Ground-state bootstrap of three planar rotors with antiferromagnetic coupling

The angles φⱼ have period 2π, and nⱼ = −i ∂/∂φⱼ has no cut-off. H = n₁² + n₂² + 2n₃² + V, with
  V = 6 cos(φ₁ − φ₃) + 6 cos(φ₁ − φ₂) + 6 cos(φ₂ − φ₃) + cos 3φ₁ + cos 3φ₂ + cos 3φ₃.
Bound the ground energy E₀ on both sides.

Bounds are rounded outwards (lower ones down, upper ones up). Gaps and growth factors come from the printed numbers.

The ground state is invariant under (φ₁, φ₂, φ₃) → (−φ₁, −φ₂, −φ₃) and (φ₁, φ₂) → (φ₂, φ₁). For an angle θ, write i[H, θ] = 2κm with [θ, m] = i, and V′ = i[m, V]. The stationarity of m sin tθ is the recursion 2κt⟨m cos tθ m⟩ = ⟨V′ sin tθ⟩ − ½κt³⟨cos tθ⟩. For instance, at t = 1:
  θ = 3φ₁: κ = 9, m = (1/3)n₁, V′ = −2 sin(φ₁ − φ₃) − 2 sin(φ₁ − φ₂) − sin 3φ₁
    ⟨m cos θ m⟩ = (−1 − 9⟨cos 3φ₁⟩ − 2⟨cos(2φ₁ + φ₂)⟩ − 2⟨cos(2φ₁ + φ₃)⟩ + 2⟨cos(4φ₁ − φ₃)⟩ + 2⟨cos(4φ₁ − φ₂)⟩ + ⟨cos 6φ₁⟩)/36
  θ = φ₁ − φ₃: κ = 3, m = (n₁ − 2n₃)/3, V′ = −6 sin(φ₁ − φ₃) − 2 sin(φ₁ − φ₂) − 4 sin(φ₂ − φ₃) − sin 3φ₁ + 2 sin 3φ₃
    ⟨m cos θ m⟩ = (−6 − 3⟨cos(φ₁ − φ₃)⟩ − 4⟨cos(φ₁ − φ₂)⟩ − 2⟨cos(φ₂ − φ₃)⟩ − ⟨cos(2φ₁ + φ₃)⟩ − 2⟨cos(φ₁ + 2φ₃)⟩ + 6⟨cos(2φ₁ − 2φ₃)⟩ + 2⟨cos(2φ₁ − φ₂ − φ₃)⟩ + 4⟨cos(φ₁ + φ₂ − 2φ₃)⟩ + ⟨cos(4φ₁ − φ₃)⟩ + 2⟨cos(φ₁ − 4φ₃)⟩)/12

For a real periodic F, H is the local energy ε = (H exp F)/exp F plus a positive form in the operators ∂ⱼ − ∂ⱼF. Take
  F = −0.66 cos(φ₁ − φ₃) − 0.74 cos(φ₁ − φ₂) − 0.66 cos(φ₂ − φ₃) − 0.11 cos 3φ₁ − 0.11 cos 3φ₂ − 0.06 cos 3φ₃
  ∂₁F = 0.66 sin(φ₁ − φ₃) + 0.74 sin(φ₁ − φ₂) + 0.33 sin 3φ₁
  ∂₂F = −0.74 sin(φ₁ − φ₂) + 0.66 sin(φ₂ − φ₃) + 0.33 sin 3φ₂
  ∂₃F = −0.66 sin(φ₁ − φ₃) − 0.66 sin(φ₂ − φ₃) + 0.18 sin 3φ₃
  ε = −1.9957 + 3.5316 cos(φ₁ − φ₃) + 3.6488 cos(φ₁ − φ₂) + 3.5316 cos(φ₂ − φ₃) + 0.01 cos 3φ₁ − 0.2442 cos(2φ₁ + φ₂) − 0.2178 cos(2φ₁ + φ₃) − 0.2442 cos(φ₁ + 2φ₂) − 0.2376 cos(φ₁ + 2φ₃) + 0.01 cos 3φ₂ − 0.2178 cos(2φ₂ + φ₃) − 0.2376 cos(φ₂ + 2φ₃) − 0.08 cos 3φ₃ + 0.6534 cos(2φ₁ − 2φ₃) + 0.4884 cos(2φ₁ − φ₂ − φ₃) + 0.5476 cos(2φ₁ − 2φ₂) + 0.8712 cos(φ₁ + φ₂ − 2φ₃) + 0.4884 cos(φ₁ − 2φ₂ + φ₃) + 0.6534 cos(2φ₂ − 2φ₃) + 0.2178 cos(4φ₁ − φ₃) + 0.2442 cos(4φ₁ − φ₂) + 0.2376 cos(φ₁ − 4φ₃) + 0.2442 cos(φ₁ − 4φ₂) + 0.2178 cos(4φ₂ − φ₃) + 0.2376 cos(φ₂ − 4φ₃) + 0.05445 cos 6φ₁ + 0.05445 cos 6φ₂ + 0.0324 cos 6φ₃
A sum of squares proves ε ≥ −6.7, so E₀ ≥ −6.7.

At level L, an operator O combines products of up to L of V's exponentials, and of up to L − 1 with one nⱼ. Every state has ⟨O†O⟩ ≥ 0, and the ground state is stationary and has ⟨O†[H, O]⟩ ≥ 0 too. The least and greatest ⟨H⟩ that they allow bound E₀, by exactly checked semidefinite duals. The gap is from the lower bound to the best trial energy, relative to the energy gained from V, −E₀ ≈ 5.28.

L | operators | lower, from ⟨O†O⟩ alone | lower | upper | gap | seconds
1 | 16 | −6.92 | −6.10 | none | 0.16 | 0.2
2 | 118 | −5.312 | −5.290 | 0.78 | 0.0025 | 23

Trial states give E₀ ≤ −4.31 (a product state) and E₀ ≤ −5.277 (all |nⱼ| ≤ 9). With constraints left out at level 2:

restriction | lower | distance from the best trial energy grows by
⟨O†[H, O]⟩ ≥ 0 only at level 1, stationarity kept | −5.302 | ×1.9
no product of two exponentials | −5.48 | ×16
no new operator uses 3φ₁ or 3φ₂ | −5.42 | ×11

The constraints bound other means too. The last two columns are uncertified.

mean of | certified at level 2, with ⟨H⟩ ≤ the trial energy | an optimum of ⟨O†O⟩ ≥ 0 at level 1 | product state
cos(φ₁ − φ₂) | [−0.515, −0.442] | −0.49 | −0.43
cos(φ₁ − φ₃) | [−0.325, −0.287] | −0.38 | −0.33
cos 3φ₁ | [−0.202, −0.145] | −0.39 | −0.32
n₁² | [0.491, 0.586] | 0.48 | 0.94

The harmonic approximation min V + ½Σω, with min V ≈ −12 and ω ≈ 4.51, 6.00, 7.98, gives −2.755, which is provably too high.